Two bosons in a box with a barrier, in one dimension

Two bosons (ħ = m = 1) move in the continuum between hard walls at x = ±5, in the potential v(x) = χ[0, 1], where χ is 1 on its interval and 0 elsewhere. They have the Gaussian repulsion w(r) = exp(−r²). E is the lowest level, and E′ the second level.

Bounds, including those on one-particle levels and Onsager's cost, are rounded outwards (lower ones down, upper ones up). Tabulated gaps come from the printed numbers.

The lowest one-particle levels are:
orbital | free wavenumber | energy to first order in v | certified at least
1 | (1/10)π | 0.0493 + 0.1935 | 0.1417
2 | (1/5)π | 0.1974 + 0.0243 | 0.2241
3 | (3/10)π | 0.4441 + 0.1505 | 0.5769
4 | (2/5)π | 0.7896 + 0.0766 | 0.8784
Dropping w gives E ≥ 2 × 0.1417 = 0.2834.

Onsager: w is positive definite, so the two particles with countercharges 0.5 and 0.3 at −2.25 and 2.5 have energy ≥ 0, self-terms included. In place of their repulsion, v gains 0.5w(|x + 2.25|) + 0.3w(|x − 2.5|), at a cost of ½(2 + 0.5² + 0.3²)w(0) + 0.15w(4.75) ≤ 1.171. The new levels give E ≥ 2 × 0.349 − 1.171 = −0.473, worse than dropping w.

A preliminary trial state gives E ≤ 0.37. Bazley's inequality w ≥ P[P(w + c)⁻¹P]⁻¹P − c holds for any projection P and shift c > 0. If P keeps the orbital products with energy under the cutoff 0.37 + c, all others stay at or above 0.37, and a finite matrix gives the bound. For the orbitals (1,1) alone, ⟨w⟩ ≈ 0.338 would become 1/2.132 − 0.3 ≈ 0.169 at c = 0.3. The cutoff 0.67 keeps (1,1), (1,2) and (2,2), where 1/(w + 0.3) ≈ [[2.132, −0.484, −0.286], [−0.484, 2.733, 0.519], [−0.286, 0.519, 1.987]]. From unrounded entries and orbital energies, H becomes [[0.477, 0.078, 0.051], [0.078, 0.463, −0.092], [0.051, −0.092, 0.683]], which gives 0.359. The final trial state's main configurations in the first eight orbitals have these uncertified weights.
orbitals | energy | in that matrix's lowest state | in the final trial state
(1,2) | 0.1417 + 0.2241 = 0.3658 | 0.5320 | 0.5695
(1,1) | 2 × 0.1417 = 0.2834 | 0.3754 | 0.3130
(2,2) | 2 × 0.2241 = 0.4482 | 0.0926 | 0.1103
(1,3) | 0.1417 + 0.5769 = 0.7186 | left out | 0.0047
(3,3) | 2 × 0.5769 = 1.1538 | left out | 0.0015
(2,4) | 0.2241 + 0.8784 = 1.1025 | left out | 0.0006
(4,4) | 2 × 0.8784 = 1.7568 | left out | 0.0002
all others | – | under 0.0005 | 0.0002

Rayleigh–Ritz gives upper bounds, and gaps are relative to w's effect, 0.0806.
c | cutoff | states | lower | upper | gap | time
0.3 | 0.67 | 3 | 0.359 | 0.372 | 16% | 20 ms
1 | 1.37 | 8 | 0.3633 | 0.3649 | 2.0% | 20 ms
3 | 3.37 | 23 | 0.36396 | 0.36408 | 0.15% | 20 ms
10 | 10.37 | 80 | 0.3639885 | 0.3639966 | 0.010% | 40 ms
So 0.3639885 ≤ E ≤ 0.3639966. Even without w, the enclosures of the orbital energies would leave a gap of 7.8×10⁻⁶. The trial state has ⟨w⟩ ≈ 0.0108 and largest natural occupations 1.317, 0.679, 0.004, under 0.001.

The same method encloses the other states.
state | bound without w | main orbitals and weight | lower | upper | minus E
second level | 0.3658 | (1,1), 58% | 0.618051 | 0.618063 | [0.2540544, 0.2540745]
third level | 0.4482 | (2,2), 48% | 0.755525 | 0.755544 | [0.3915284, 0.3915555]

Other repulsions give:
w | E | E′ − E
0.1 exp(−r²) | [0.31312, 0.31314] | [0.07033, 0.07036]
0.25 exp(−r²) | [0.33929, 0.33931] | [0.08016, 0.08019]
0.5 exp(−r²) | [0.35469, 0.35471] | [0.13820, 0.13824]
1.5 exp(−r²) | [0.36798, 0.36800] | [0.33391, 0.33396]